The first gap of the optical superlattice 5 cos 2x + 3 cos 4x + 8 cos 6x

An atom on the infinite line has H = −d²/dx² + V with V = 5 cos 2x + 3 cos 4x + 8 cos 6x, of period π, in recoil units. Bound the gap between bands 1 and 2.

Bounds are rounded outwards (lower ones down, upper ones up). Percentages, and bounds on the gap for this V, come from the printed numbers.

V is even, so by Floquet theory gap n lies between the levels aₙ and bₙ that grow out of cos nx and sin nx. Here they are a₁ and b₁, of antiperiod π. Subdividing the period proves V ≥ v = −10.1, against −16 from the amplitudes alone.

a₁ is the lowest level among cos x, cos 3x, cos 5x, …, where
V cos x = 2.5 cos x + 4 cos 3x + 5.5 cos 5x + 4 cos 7x
V cos 3x = 4 cos x + 4 cos 3x + 2.5 cos 5x + 1.5 cos 7x + 4 cos 9x
V cos 5x = 5.5 cos x + 2.5 cos 3x + 2.5 cos 7x + 1.5 cos 9x + 4 cos 11x
V cos 7x = 4 cos x + 1.5 cos 3x + 2.5 cos 5x + 2.5 cos 9x + 1.5 cos 11x + 4 cos 13x
Twice the mean of f(H − E)g, for f and g up to cos 7x, is the matrix

  [3.5 − E, 4, 5.5, 4]
  [4, 13 − E, 2.5, 1.5]
  [5.5, 2.5, 25 − E, 2.5]
  [4, 1.5, 2.5, 49 − E]

At E = 1.038 its pivots in Gaussian elimination (exact in sign) are 2.46, 5.46, 4.09 and −0.215. As one is negative, min–max gives a₁ < 1.038. On the omitted waves H − E ≥ q² + v − E, where q ≥ 9 is the wave number. So the Schur complement is at least the matrix minus Σ uuᵀ/(q² + v − E), with u each wave's column of couplings. For the lower bound take E = 0.997:

omitted | u | denominator
cos 9x | (0, 4, 1.5, 2.5) | 81 − 10.1 − 0.997 = 69.903
cos 11x | (0, 0, 4, 1.5) | 121 − 10.1 − 0.997 = 109.903
cos 13x | (0, 0, 0, 4) | 169 − 10.1 − 0.997 = 157.903

The entries that change are
(2, 2): 12.003 − 16/69.903 ≈ 11.7741
(2, 3): 2.5 − 6/69.903 ≈ 2.4142
(2, 4): 1.5 − 10/69.903 ≈ 1.3569
(3, 3): 24.003 − 2.25/69.903 − 16/109.903 ≈ 23.8252
(3, 4): 2.5 − 3.75/69.903 − 6/109.903 ≈ 2.3918
(4, 4): 48.003 − 6.25/69.903 − 2.25/109.903 − 16/157.903 ≈ 47.7918

The pivots become 2.50, 5.38, 4.19 and 0.191. As none is negative, a₁ ≥ 0.997.

b₁ is the lowest level among sin x, sin 3x, sin 5x, …, where
V sin x = −2.5 sin x + sin 3x − 2.5 sin 5x + 4 sin 7x
V sin 3x = sin x − 4 sin 3x + 2.5 sin 5x + 1.5 sin 7x + 4 sin 9x
V sin 5x = −2.5 sin x + 2.5 sin 3x + 2.5 sin 7x + 1.5 sin 9x + 4 sin 11x
V sin 7x = 4 sin x + 1.5 sin 3x + 2.5 sin 5x + 2.5 sin 9x + 1.5 sin 11x + 4 sin 13x
Up to sin 7x the matrix is

  [−1.5 − E, 1, −2.5, 4]
  [1, 5 − E, 2.5, 1.5]
  [−2.5, 2.5, 25 − E, 2.5]
  [4, 1.5, 2.5, 49 − E]

At E = −2.26 its pivots are 0.760, 5.94, 13.4 and −0.0444. As one is negative, b₁ < −2.26. For the lower bound take E = −2.268:

omitted | u | denominator
sin 9x | (0, 4, 1.5, 2.5) | 81 − 10.1 + 2.268 = 73.168
sin 11x | (0, 0, 4, 1.5) | 121 − 10.1 + 2.268 = 113.168
sin 13x | (0, 0, 0, 4) | 169 − 10.1 + 2.268 = 161.168

The entries that change are
(2, 2): 7.268 − 16/73.168 ≈ 7.04933
(2, 3): 2.5 − 6/73.168 ≈ 2.41800
(2, 4): 1.5 − 10/73.168 ≈ 1.36333
(3, 3): 27.268 − 2.25/73.168 − 16/113.168 ≈ 27.09587
(3, 4): 2.5 − 3.75/73.168 − 6/113.168 ≈ 2.39573
(4, 4): 51.268 − 6.25/73.168 − 2.25/113.168 − 16/161.168 ≈ 51.06342

The pivots become 0.768, 5.75, 13.4 and 0.0256. As none is negative, b₁ ≥ −2.268.

So 3.257 ≤ a₁ − b₁ ≤ 3.306. With other numbers of waves in each sector:

waves | b₁ | a₁ | uncertainty/gap | time
1 | [−2.9, −1.4] | [−4.0, 3.6] | 278% | 7 ms
2 | [−2.47, −1.65] | [0.3, 2.1] | 80% | 7 ms
3 | [−2.34, −1.95] | [0.95, 1.22] | 20% | 2 ms
4 | [−2.2679, −2.2602] | [0.997, 1.038] | 1.5% | 6 ms
5 | [−2.2672, −2.2655] | [1.0026, 1.0085] | 0.23% | 10 ms
6 | [−2.26712, −2.26653] | [1.00319, 1.00350] | 0.028% | 13 ms
7 | [−2.2670810, −2.2670756] | [1.003209, 1.003249] | 0.0014% | 2 ms
8 | [−2.26708078, −2.26708033] | [1.0032113, 1.0032140] | 9.6×10⁻⁵% | 6 ms

The gap therefore lies in [3.27029163, 3.27029478].

A band's Wannier function is centred on x = 0 if its two edges have the same parity, and on π/2 otherwise (Kohn, Zak). Certified with up to 24 waves, and rounded outwards:

band | bottom | top | centre
1 | a₀ ≥ −2.39 | b₁ ≤ −2.26 | π/2
2 | a₁ ≥ 1.00 | b₂ ≤ 1.98 | π/2
3 | a₂ ≥ 3.27 | b₃ ≤ 4.68 | π/2

Changing one amplitude:

amplitude of cos 6x | a₁ − b₁
−8 | [2.31, 2.32]
0 | [3.04, 3.05]
4 | [3.22, 3.23]
8 | [3.27, 3.28]
16 | [3.20, 3.21]
24 | [3.14, 3.15]